Consistent marginals for the spin-(1, ½, ½) Heisenberg chain with pendant triangles

Each cell n ∈ ℤ has spins aₙ, bₙ and cₙ of lengths 1, ½ and ½ (ħ = 1), and

H = Σₙ [aₙ·aₙ₊₁ + aₙ·bₙ + aₙ·cₙ + 0.5 bₙ·cₙ].

Bound the ground-state energy per cell, e, by requiring a cluster's density matrix to look translation invariant.

Gaps and percentages come from the printed, rounded numbers, unless stated otherwise.

On the consecutive sites c₁, a₂, b₂, c₂, a₃, b₃, c₃, a₄ (written c₁…a₄), sharing each term equally among its copies gives

K = (1/2) (a₂·a₃ + a₃·a₄ + a₂·b₂ + a₃·b₃ + a₂·c₂ + a₃·c₃) + (1/4) (b₂·c₂ + b₃·c₃),

whose translates add up to H. The lowest sectors of K begin at −2.6759 for total spin ½ (43 multiplets), −2.6759 for 3/2 (59) and −2.320 for 5/2 (46). So e ≥ −2.6759 (bounds are verified and rounded outwards). Averaged over translations, the true state has the same reduced density matrix (marginal) on c₁…a₃ and c₂…a₄, and minimizing ⟨K⟩ under that condition raises the bound to −2.5761. To see what matters, each row below requires one more operator to have the same mean on all its copies in the cluster. Each was picked for its gain and simplicity, from up to 13 tried at that step.

operator | copies' means in the previous optimal density matrix | e ≥ | part of the full gain so far | lost if only this row is dropped (from unrounded values)
cₙ·aₙ₊₁ | −0.10, 0.43, 0.50 | −2.6299 | 46% | 2%
{bₙ·aₙ, aₙ·cₙ} (anticommutator) | 1.28, 0.71 | −2.5955 | 81% | under 0.1%
bₙ·aₙ₊₁ | 0.441, 0.486 | −2.5895 | 87% | 0.3%
aₙ·cₙ | −0.804, −0.756 | −2.5880 | 88% | 12%
aₙ·bₙ | −0.787, −0.742 | −2.5837 | 92% | 11%
cₙ·aₙ₊₂ | −0.382, −0.457 | −2.5817 | 94% | 7%
bₙ·cₙ | 0.242, 0.249 | −2.5768 | 99% | 5%

The multipliers of these conditions add terms that cancel between translates. Rounded, they give the certificate

K′ = 0.5 a₂·a₃ + 0.5 a₃·a₄ + 0.08 a₂·b₂ + 0.92 a₃·b₃ + 0.04 a₂·c₂ + 0.96 a₃·c₃ − 0.63 b₂·c₂ + 1.13 b₃·c₃ + 0.08 c₁·a₂ − 0.11 c₂·a₃ + 0.03 c₃·a₄ − 0.03 b₂·a₃ + 0.03 b₃·a₄ + 0.18 c₁·a₃ − 0.18 c₂·a₄.

The multiplier of {bₙ·aₙ, aₙ·cₙ} rounds to zero. The lowest sectors of K′ begin at −2.577 for total spin ½, −2.58061 for 3/2 and −2.574 for 5/2. So e ≥ −2.5807. The last row's −2.5768 uses the multipliers before rounding, and the full −2.5761 uses all the conditions, in separate certificates.

Matrix-product states of bond dimension χ give e ≤ −2.367 (χ = 2), −2.453 (χ = 4), −2.479 (χ = 8), −2.488 (χ = 16) and −2.490 (χ = 32). The best product state found has −1.875, so the correlation energy is about 0.615. The table's three lower bounds impose no condition, equal means for the terms of H, and equal marginals. The gap from the third to −2.490 is given relative to the correlation energy.

best cluster tried of each length | states | no condition | terms of H | marginals | gap | time
a₁…a₂ | 36 | −2.875 | −2.875 | −2.875 | 63% | 0.04 s
a₁…b₂ | 72 | −2.991 | −2.875 | −2.875 | 63% | 0.05 s
a₁…c₂ | 144 | −2.875 | −2.875 | −2.875 | 63% | 0.05 s
a₁…a₃ | 432 | −2.6759 | −2.606 | −2.605 | 19% | 0.1 s
c₁…a₄ | 864 | −2.6759 | −2.606 | −2.5761 | 14% | 0.2 s
b₁…a₄ | 1728 | −2.843 | −2.606 | −2.563 | 12% | 0.4 s
a₁…a₄ | 5184 | −2.620 | −2.565 | −2.545 | 8.9% | 3 s

Hence −2.545 ≤ e ≤ −2.490. The lower bound comes from the marginals on a₁…a₄, by a separate certificate that is not printed. On a₁…a₄, operators outside H close 27% of the gap left at −2.565.

uncertified mean | optimum on 8 spins | on 10 | trial state
aₙ·aₙ₊₁ | −1.141 | −1.109 | −1.040
aₙ·bₙ | −0.765 | −0.780 | −0.788
aₙ·cₙ | −0.792 | −0.780 | −0.788
bₙ·cₙ | 0.245 | 0.250 | 0.250
cₙ·aₙ₊₁ | 0.449 | 0.451 | 0.424
{bₙ·aₙ, aₙ·cₙ} | 1.032 | 1.039 | 1.072
bₙ·aₙ₊₁ | 0.462 | 0.451 | 0.424
cₙ·aₙ₊₂ | −0.412 | −0.419 | −0.323

The optimum has entropy 2.12 bits on c₁…a₄ but 2.63 on c₁…a₃, a drop that no translation-invariant state can have. On a₁…a₄ the drop is 0.78 bits.

With coefficient g on O = bₙ·cₙ, equal marginals within b₁…a₄ and freshly optimized trial states with χ ≤ 16 give:

g | e ≥ | e ≤ | product state | gap | ⟨O⟩ at the optimum | in the trial state
0.25 | −2.625 | −2.550 | −1.938 | 12% | 0.250 | 0.250
0.5 | −2.563 | −2.488 | −1.875 | 12% | 0.250 | 0.250
0.75 | −2.500 | −2.425 | −1.813 | 12% | 0.250 | 0.250
1 | −2.438 | −2.363 | −1.750 | 12% | 0.250 | 0.250
1.5 | −2.626 | −2.526 | −1.708 | 12% | −0.750 | −0.750